Three different atoms in a one-dimensional trap

Atoms A, B and C of masses 2, 1 and 1 move on a continuous line, each in a harmonic trap with ħ = ω = 1. Pairs repel by gδ(x − x′), with g(AB) = 3, g(AC) = 10 and g(BC) = 1. E is the lowest level of even parity of the internal motion, without the centre of mass's ½.

Bounds are rounded outwards (lower ones down, upper ones up). Gaps come from the printed numbers.

In mass-scaled coordinates this is a plane oscillator, where a pair of reduced mass μ makes a δ line of strength γ = g√μ: 3√(2/3) = 2.4495 for AB, 10√(2/3) = 8.1650 for AC and 1√(1/2) = 0.70711 for BC. Each ordering fills a wedge of angle φ, with cos²φ = (2/3) × (2/3)/2² = 1/9 (70.529°) for BAC, cos²φ = (2/3) × (1/2)/1² = 1/3 (54.736°) for ABC and cos²φ = (2/3) × (1/2)/1² = 1/3 (54.736°) for ACB. Free levels are 1, 3, 3, 3, 5, 5, 5, 5, …, and hard cores on all three pairs give 1 + 180°/70.529° in BAC, so 1 ≤ E ≤ 3.553.

In the free state with (0, 0) quanta along and across AB, √π V = 2.4495 + 8.1650 + 0.70711 ≈ 11.322, so first order estimates 1 + 11.322/√π = 7.388, beyond even the hard-core value.

Weinstein weakens each line by letting it act on only n Hermite modes. With G their free resolvent, each negative eigenvalue of 1/γ + G(ε) is a level lifted above ε. Take ε = 2.28 and the mode exp(−x²/2), which leaves 1.78 for the motion across. On one line G = Γ(−0.64)/2Γ(−0.14) = 0.2452. Between lines √π G = Σⱼ C(2j, j) 4⁻ʲ cos²ʲφ/(2j + 1 − ε):
AB and AC: −1/1.28 + (1/18)/0.72 + (1/216)/2.72 + (5/11664)/4.72 + 4.17×10⁻⁵/6.72 + …, so the whole series gives G = −0.3962
AB and BC: −1/1.28 + (1/6)/0.72 + (1/24)/2.72 + (5/432)/4.72 + (35/10368)/6.72 + …, so G = −0.2998
AC and BC: −1/1.28 + (1/6)/0.72 + (1/24)/2.72 + (5/432)/4.72 + (35/10368)/6.72 + …, so G = −0.2998.
On AB, AC and BC, 1/γ + G = [[0.4082 + 0.2452, −0.3962, −0.2998], [−0.3962, 0.1225 + 0.2452, −0.2998], [−0.2998, −0.2998, 1.4142 + 0.2452]], with eigenvalues −0.015, 0.926 and 1.77. Of one free level under 2.28, none can stay, so E ≥ 2.28. At 2.33, [[0.702, −0.376, −0.273], [−0.376, 0.416, −0.273], [−0.273, −0.273, 1.708]] lifts zero of one, too few.

Rayleigh–Ritz with polynomials in each wedge's polar coordinates gives upper bounds. Gaps are relative to the shift from 1, about 1.73.
n | trial functions | lower | upper | gap | time
1 | 7 | 2.28 | 2.86 | 34% | 0.12 s
2 | 19 | 2.696 | 2.736 | 2.3% | 0.13 s
4 | 61 | 2.7285 | 2.7344 | 0.34% | 0.15 s
8 | 127 | 2.7329 | 2.7344 | 0.087% | 0.23 s
16 | 271 | 2.73392 | 2.73432 | 0.023% | 0.46 s
32 | 433 | 2.73419 | 2.73432 | 0.0075% | 1.1 s
So 2.73419 ≤ E ≤ 2.73432. Eight modes give 2.068 without AB (whose trial ⟨V⟩ is 0.245), 1.874 without AC (whose trial ⟨V⟩ is 0.104) and 2.380 without BC (whose trial ⟨V⟩ is 0.249).

The same methods enclose the other low levels of this symmetry.
level | free | bounds (lower at n = 8) | all cores hard
second | 3 | [3.342706, 3.342722] | 1 + 180°/54.736° ≈ 4.289 in ABC
third | 3 | [4.042728, 4.042732] | 1 + 180°/54.736° ≈ 4.289 in ACB
fourth | 3 | [4.6151, 4.6196] | 3 + 180°/70.529° ≈ 5.552 in BAC
fifth | 5 | [5.310010, 5.310057] | 1 + 360°/70.529° ≈ 6.104 in BAC
sixth | 5 | [5.606294, 5.606302] | 3 + 180°/54.736° ≈ 6.289 in ABC

Scaling all couplings:
g(AB), g(AC), g(BC) | lower at n = 16 | upper
0.3, 1, 0.1 | 1.499194 | 1.499230
1.5, 5, 0.5 | 2.32311 | 2.32347
6, 20, 2 | 3.13994 | 3.14022
30, 100, 10 | 3.509268 | 3.509291